Is the CCSD density matrix that of any state? The H₅⁻ ring at 1.3 Å, (6e, 5o)

The 5 protons lie in order on a regular polygon with the side 1.3 Å. H is the Coulomb Hamiltonian of 6 electrons in the 5 natural orbitals of a ¹A₁ CASSCF/cc-pVDZ solution. This finite model is defined by its integrals in double precision, and its lower bounds say nothing about the continuum.

Orbitals (C2v labels; main atomic weights):
1 (a₁): σ
2 (a₁): σ; H3/H4 1s 51%, H1 1s 39%
3 (b₂): σ; H2/H5 1s 70%, H3/H4 1s 27%
4 (a₁): σ*; H2/H5 1s 51%, H1 1s 39%
5 (b₂): σ*; H3/H4 1s 71%, H2/H5 1s 27%

The determinant Φ with occupations |22200⟩ lies at −2.6267 hartree. E is H's lowest singlet eigenvalue, in millihartree (mEh) from there, and −E will be called the correlation energy. Which positivity conditions do the CCSD moments break, and does that take the CCSD energy below E?

Energy bounds are rounded outwards (lower ones down, upper ones up), and the Hartree–Fock, MP2, CCSD and CCSD(T) energies towards E. The bounds' gaps, and the percentages that follow, come from the printed numbers.

⟨H⟩ is linear in the one- and two-electron density matrices (the moments), so its minimum under conditions that every state obeys is a lower bound, here certified in interval arithmetic. The minimizing moments are called the optimum. With annihilators a, occupations n = a†a and their total N, ⟨B†B⟩ ≥ 0 for any linear combination B of monomials aa (D), a†a† (Q) or a†a (G). For aaa (T1) or a†aa (T2), the three-electron terms cancel in ⟨B†B + BB†⟩ ≥ 0. The moments are spin-invariant, and obey the sum rules ⟨X(N − 6)⟩ = ⟨XS_z⟩ = 0 for X = 1 or a†a.

Full CI (28 ¹A₁ functions) gives a state Ψ with the leading weights |22200⟩ 0.942, |21111⟩ 0.011, |12111⟩ 0.0072, |20220⟩ 0.0069, |22020⟩ 0.0069, |22002⟩ 0.0069. Ψ proves E ≤ −55.096 and is numerically exact, so a lower bound's gap to that is its own slack. MP2, CCSD (iterated from the CISD amplitudes) and CCSD(T) are floating-point values for the same H, on the restricted Hartree–Fock solution that Φ relaxes to. Its HOMO–LUMO gap is 0.64 hartree. In mEh from Φ, it lies at 0.000, MP2 at −37.969, CCSD at −54.990 and CCSD(T) at −55.049.

The CCSD moments are symmetrized matrix elements between its left (Λ) and right states. They obey the sum rules and give its energy, but since the two states differ, squares need not be positive. Like the optima, they are uncertified. In this selection, n with no arrow counts both spins, and S is an orbital's spin.
rounded mean of | Ψ | CCSD | DQG+T1+T2 | DQG
n₁ | 1.978 | 1.977 | 1.977 | 1.974
n₂, n₃ | 1.953 | 1.953 | 1.953 | 1.946
n₄, n₅ | 0.058 | 0.058 | 0.059 | 0.067
a†₄↑a†₄↓a₂↓a₂↑ | −0.083 | −0.083 | −0.083 | −0.089
a†₄↑a†₄↓a₁↓a₁↑ | −0.044 | −0.044 | −0.044 | −0.039
a†₃↑a†₃↓a₂↓a₂↑ | 0.014 | 0.014 | 0.014 | 0.015
S₂·S₄ | −0.006 | −0.005 | −0.006 | −0.006
S₁·S₂ | −0.005 | −0.006 | −0.005 | −0.006

An eigenvalue is the least value of a condition's mean square over B with coefficients of norm 1. For the CCSD moments:
condition | eigenvalue | its operator B
D | −0.00002 | 0.71 a₅↓a₄↑ + 0.71 a₅↑a₄↓ + …
Q | −0.00006 | 0.71 a†₂↑a†₃↓ + 0.71 a†₂↓a†₃↑ + …
G | −0.00006 | 0.50 a†₂↑a₄↑ − 0.50 a†₂↓a₄↓ − 0.50 a†₃↑a₅↑ + 0.50 a†₃↓a₅↓ + …
T1 | −0.00006 | 1.00 a₅↑a₄↑a₁↑ + …
T2 | −0.00007 | 0.48 a†₂↓a₄↑a₁↓ − 0.48 a†₃↓a₅↑a₁↓ − 0.35 a†₂↓a₄↓a₁↑ + 0.35 a†₃↓a₅↓a₁↑ − 0.16 a†₁↓a₄↑a₂↓ + …

CCSD violates D, for example on orbitals 2, 3 [σ] and 4, 5 [σ*]. Take B₁ = a₃↑a₂↑ and B₂ = a₅↑a₄↑.
rounded mean of | Ψ | CCSD
B₁†B₁ = n₂↑n₃↑ | 0.957122 | 0.956968
B₂†B₂ = n₄↑n₅↑ | 0.004396 | 0.003657
B₁†B₂ = a†₂↑a†₃↑a₅↑a₄↑ | 0.060214 | 0.059296
In the last column the cross term's size exceeds the Cauchy–Schwarz limit √(0.956968×0.003657) = 0.059158. For B = B₁ − 16B₂, ⟨B†B⟩ = 0.956968 + 256×0.003657 − 32×0.059296 = −0.004312, against 0.155650 in Ψ.

CCSD violates Q, for example on orbitals 2, 3 [σ] and 4, 5 [σ*]. Take B₁ = a†₄↑a†₅↑ and B₂ = a†₂↑a†₃↑.
rounded mean of | Ψ | CCSD
B₁†B₁ = (1−n₄↑)(1−n₅↑) = 1 − n₄↑ − n₅↑ + n₄↑n₅↑ | 0.94613 | 0.94566
B₂†B₂ = (1−n₂↑)(1−n₃↑) = 1 − n₂↑ − n₃↑ + n₂↑n₃↑ | 0.00418 | 0.00366
B₁†B₂ = a₅↑a₄↑a†₂↑a†₃↑ = a†₂↑a†₃↑a₅↑a₄↑ | 0.06021 | 0.05930
In the last column the cross term's size exceeds the Cauchy–Schwarz limit √(0.94566×0.00366) = 0.05883. For B = B₁ − 15B₂, ⟨B†B⟩ = 0.94566 + 225×0.00366 − 30×0.05930 = −0.00984, against 0.08033 in Ψ.

The lower bounds L are:
conditions | L | gap over −E | seconds
DQ | −133.143 | 142% | 0.01
DQG | −58.524 | 6.2% | 0.02
DQG+T1 | −56.177 | 2.0% | 0.04
DQG+T1+T2 | −55.164 | 0.12% | 0.1
Each comes with an identity ⟨H⟩ − L = a sum of squares, which holds for any moments that obey the sum rules. Split by condition, the certificates found give, in mEh:
certificate | moments | D | Q | G | T1 | T2 | rounding | ⟨H⟩ − L
DQ | Ψ | 18.749 | 59.297 | – | – | – | 0.001 | 78.047
DQ | CCSD | 18.539 | 59.614 | – | – | – | 0.000 | 78.153
DQG | Ψ | 0.296 | 0.644 | 2.488 | – | – | 0.000 | 3.428
DQG | CCSD | 0.286 | 0.571 | 2.678 | – | – | −0.001 | 3.534
DQG+T1 | Ψ | 0.002 | 0.313 | 0.454 | 0.312 | – | 0.000 | 1.081
DQG+T1 | CCSD | 0.003 | 0.246 | 0.650 | 0.289 | – | −0.001 | 1.187
DQG+T1+T2 | Ψ | 0.000 | 0.004 | 0.000 | 0.000 | 0.063 | 0.001 | 0.068
DQG+T1+T2 | CCSD | 0.000 | −0.012 | 0.000 | 0.000 | 0.186 | 0.000 | 0.174

CCSD is at least 0.106 mEh above E (about 0.19% of −E), although no state has its moments. CCSD(T) is at least 0.047 mEh above E (about 0.085% of −E). MP2 is at least 17.127 mEh above E (about 31% of −E).